Zero-point energy of PF₂⁻ with the exact kinetic energy

In PF₂⁻, let ρ₁ and ρ₂ be the vectors from the central P to the two F atoms, in units of 1.698 Å, and θ the angle between them. Put uᵢ = 1/|ρᵢ|, zᵢ = 1 − uᵢ and d = cos θ + 0.094. With the commonest isotopes and the centre of mass removed, in cm⁻¹,

H = −0.3078(∇₁² + ∇₂²) − (0.4345∇₁ + 0.4345∇₂)² + V₁ + V₂ + 0.3078(u₁² + u₂²)(43300d² + 28700d³) + W,
Vᵢ = 201000zᵢ² − 275000zᵢ³ + 10000000zᵢ⁶,
W = 41000z₁z₂ − 2000(z₁u₁d + z₂u₂d).

The potential was fitted to B3LYP/def2-TZVPPD gradients near equilibrium, except for the sixth powers, which were added to keep each Vᵢ above most of its quadratic term. The bend had its last coefficient reduced in size, to leave it one minimum. The rounded numbers define H. Bound the lowest of its levels E₀ ≤ E₁ ≤ … with zero angular momentum and no exchange symmetry imposed. All claims are about this model, not about experiment.

Bounds, including any figure marked "at least", are rounded outwards (lower ones down, upper ones up), and the coefficients of inequalities in the safe direction. Gaps and percentages come from the printed bounds.

Three steps lead to a solvable operator below H. The term with the sum of gradients is the central P atom's kinetic energy, which is nonnegative and is dropped. By Sturm's theorem Vᵢ ≥ 161000zᵢ². And completing squares, 41000z₁z₂ ≥ −20500(z₁² + z₂²) and −2000zᵢuᵢd ≥ −1920zᵢ² − 1700·0.3078uᵢ²d².

At zero angular momentum ψ depends only on the lengths ρᵢ and on c = cos θ, and on ρ₁ρ₂ψ each −∇ᵢ² acts as −∂²/∂ρᵢ² + uᵢ²L², with L² = −∂_c(1 − c²)∂_c. What is left therefore separates, since both bonds see the same angular operator L² + 41600d² + 28700d³. Its lowest levels λ are at least 201.95 and 605.05, as found in Legendre polynomials with the potential among high degrees replaced by its minimum.

Each bond is then a Kratzer problem k(−∂²/∂ρ² + λu²) + Dz², with levels D(1 − g/n²) for g = D/k and n = v + ½ + √(g + λ + ¼), v = 0, 1, …. For P–F, k = 0.3078 and D = 161000 − 20500 − 1920 = 138580, so g ≈ 450227 and the lowest has n − √g ≈ 0.650656 and an energy of at least 268.37. Adding the two bonds' energies at the same λ, for quanta (v₁, v₂, angular), gives E₀ ≥ 536.74 from (0, 0, 0), E₁ ≥ 783.88 from (0, 0, 1), E₂ ≥ 947.68 from (0, 1, 0) and E₃ ≥ 947.68 from (1, 0, 0) (200 ms).

That bound on E₀ is 246 under the best upper bound below, or 31% of E₀. In the best trial state below (uncertified), the central atom's kinetic energy accounts for 138 of it, the lowered stretching curves for 60 and the cross terms for 36; the other 12 is gained by relaxing the state.

Temple's inequality needs a bound on E₁ above E₀ ≈ 782.4, and 783.88 leaves a margin of only 1.4. Call the separable operator H₀. The levels of H₀ + t(H − H₀) rise with t, so a lower bound at one t holds at all larger t, and for H. If at some t a level's Ritz value is under the known bound on the next, Lehmann's method bounds that level and all lower ones from below. Starting from the separable state (0, 1, 0), with 520 functions (30 s):

t | known | Ritz value of the level beneath, at this t | new bounds
0.48 | E₂ ≥ 947.68 | 934.6 | E₁ ≥ 934.6

Now take ρ₁^637.3 exp(−636ρ₁) ρ₂^637.3 exp(−636ρ₂) (1 − cos θ)^88(1 + cos θ)^72 times a polynomial in ρ₁, ρ₂ and cos θ. All integrals are rational multiples of its norm (4.2 s). The Ritz energy ε is an upper bound, and with E₁ ≥ 934.6 and the variance σ², Temple's lower bound is ε − σ²/(934.6 − ε), provided that the denominator is positive.

degree | functions | ε | σ² | Temple's bound | gap/E₀
0 | 1 | 794 | 10510 | 719 | 9.6%
2 | 10 | 783.2 | 1053 | 776.1 | 0.91%
4 | 35 | 782.47 | 68.01 | 782.01 | 0.059%
6 | 84 | 782.432 | 3.043 | 782.411 | 0.0027%
8 | 165 | 782.43019 | 0.1117 | 782.42944 | 9.6×10⁻⁵%
10 | 286 | 782.430152 | 0.004162 | 782.430124 | 3.6×10⁻⁶%

So 782.430124 ≤ E₀ ≤ 782.430152 for PF₂⁻. The harmonic frequencies of this H are 663.53, 609.39 and 299.50, and half their sum, 786.21, is too high by at least 3.7. The best state has ⟨zᵢ⟩ = 0.00323 and ⟨d⟩ = −0.0023, uncertified.

Gaps and ratios use the printed bounds unless stated. Intermediate decimals and uncertified values are each rounded from full precision, but the half sum and the gain from relaxing use the printed ones. The final lower bound is the row of degree 10.